How low can the lattice energy of rigid-ion MnTiN₂ be, over all crystal structures?

Ions are modelled as classical hard spheres with central point charges: Mn²⁺ of radius 0.85 Å, Ti⁴⁺ of radius 0.6 Å and N³⁻ of radius 1.45 Å. Two ions that don't overlap have the energy Z_i Z_j/r, with r in Å, so the unit is e²/(4πε₀ Å), about 14.4 eV. The radii only define a model, which needn't reproduce a real compound. Bound E₀, the infimum of the Ewald energy per formula unit over all periodic arrangements with the composition MnTiN₂, at any density and with any cell.

Bounds are rounded outwards (lower ones down, upper ones up). Gaps come from the printed bounds.

Onsager spreads each charge over its ion's surface. By Newton's theorem no pair energy changes, and the total with the self-energies Z²/(2R) is a nonnegative field energy. So E₀ ≥ −(4/0.85 + 16/0.6 + 18/1.45)/2 ≈ −(4.7059 + 26.6667 + 12.4138)/2 ≥ −21.90. Shells of like sign may overlap, since that only lowers their repulsion. So the cations' shells can grow by δ if the anions' shrink by δ. The best δ solves 4/(0.85 + δ)² + 16/(0.6 + δ)² = 18/(1.45 − δ)², and δ = 0.43 gives E₀ ≥ −(4/1.28 + 16/1.03 + 18/1.02)/2 ≈ −(3.125 + 15.534 + 17.6471)/2 ≥ −18.16.

The contact distances are Mn–Mn 1.7, Mn–Ti 1.45, Mn–N 2.3, Ti–Ti 1.2, Ti–N 2.05, N–N 2.9, and the radius ratios are 0.59 and 0.41. Each structure type (or its antitype) below has its free parameters tuned within a range and is shrunk until ions touch. Only the nearest shells are listed.
type | N around Mn | N around Ti | touching, to 0.5% | volume (Å³) | E, at most
α-NaFeO₂ (c/a = 5.71) | 6 at 2.30, 6 at 3.71 | 6 at 2.05, 6 at 3.56 | Mn–N, Ti–N, N–N | 40.4 | −15.368
γ-LiFeO₂ (c/a = 1.9) | 6 at 2.30, 8 at 3.85 | 2 at 2.06, 4 at 2.30 | Mn–N, Ti–N | 46.0 | −14.663
chalcopyrite (c/a = 2.03) | 4 at 2.30, 4 at 3.94 | 4 at 2.05, 4 at 4.08 | Mn–N, Ti–N | 62.8 | −14.489
The first is R-3m (hexagonal axes) with a = 2.903 and c/a = 5.713, Mn at (0, 0, 0), Ti at (0, 0, 1/2), N at (0, 0, 0.238).
The α-NaFeO₂ type lies 2.792 above the better smearing bound. No shells overlap in it, so all of that is field energy.

More generally, replace each pair energy by a smooth h_ij(r) that is no larger beyond contact. If the matrix of Fourier transforms ĥ_ij(k) is positive semidefinite, the sum of h over all pairs and self-pairs is a sum of squares over k, so E₀ ≥ −[h_MnMn(0) + h_TiTi(0) + 2h_NN(0)]/2. A semidefinite program takes h_ij as a Gaussian-smoothed pair energy plus a polynomial in r² times a Gaussian, and interval arithmetic verifies it. Its dual is the relaxed optimum, a set of neighbour shells (uncertified, and counted only above 0.02 neighbours) that no crystal need have. Gaps are relative to the best lattice energy found.
method | N touching Mn | N touching Ti | h_MnMn(0), h_TiTi(0), h_NN(0) | lower bound | gap | seconds (per Gaussian width)
ionic radii | – | – | 4.706, 26.667, 6.207 | −21.90 | 43% | –
shifted radii | – | – | 3.125, 15.534, 8.824 | −18.16 | 18% | –
degree 3 | 3.91 | 8.82 | 2.6645, 12.6150, 8.6374 | −16.278 | 5.9% | 0.5
degree 7 | 3.5 | 7.89 | 2.480, 11.822, 8.764 | −15.915 | 3.6% | 0.8
degree 15 | 3.51 | 7.71 | 2.480, 11.799, 8.717 | −15.857 | 3.2% | 1.7
degree 23 | 3.51 | 7.71 | 2.479, 11.794, 8.719 | −15.856 | 3.2% | 3.2
So −15.856 ≤ E₀ ≤ −15.368.

nearest shells | relaxed optimum | α-NaFeO₂ type
Mn around Mn | 4.12 at 3.45, 2.44 at 4.55 | 6 at 2.90, 6 at 5.03
Ti around Mn | 3.52 at 3.19, 8.94 at 5.25 | 6 at 3.23, 6 at 4.35
N around Mn | 3.51 at 2.30, 3.71 at 3.82 | 6 at 2.30, 6 at 3.71
Ti around Ti | 10.5 at 2.93, 3.48 at 3.93 | 6 at 2.90, 6 at 5.03
N around Ti | 7.71 at 2.05, 9.98 at 3.54 | 6 at 2.05, 6 at 3.56
N around N | 12.1 at 2.90, 10.5 at 4.35 | 9 at 2.90, 3 at 3.58
Without the hard cores between like charges, the bound falls to −16.196, and the optimum has N–N pairs at 2.65.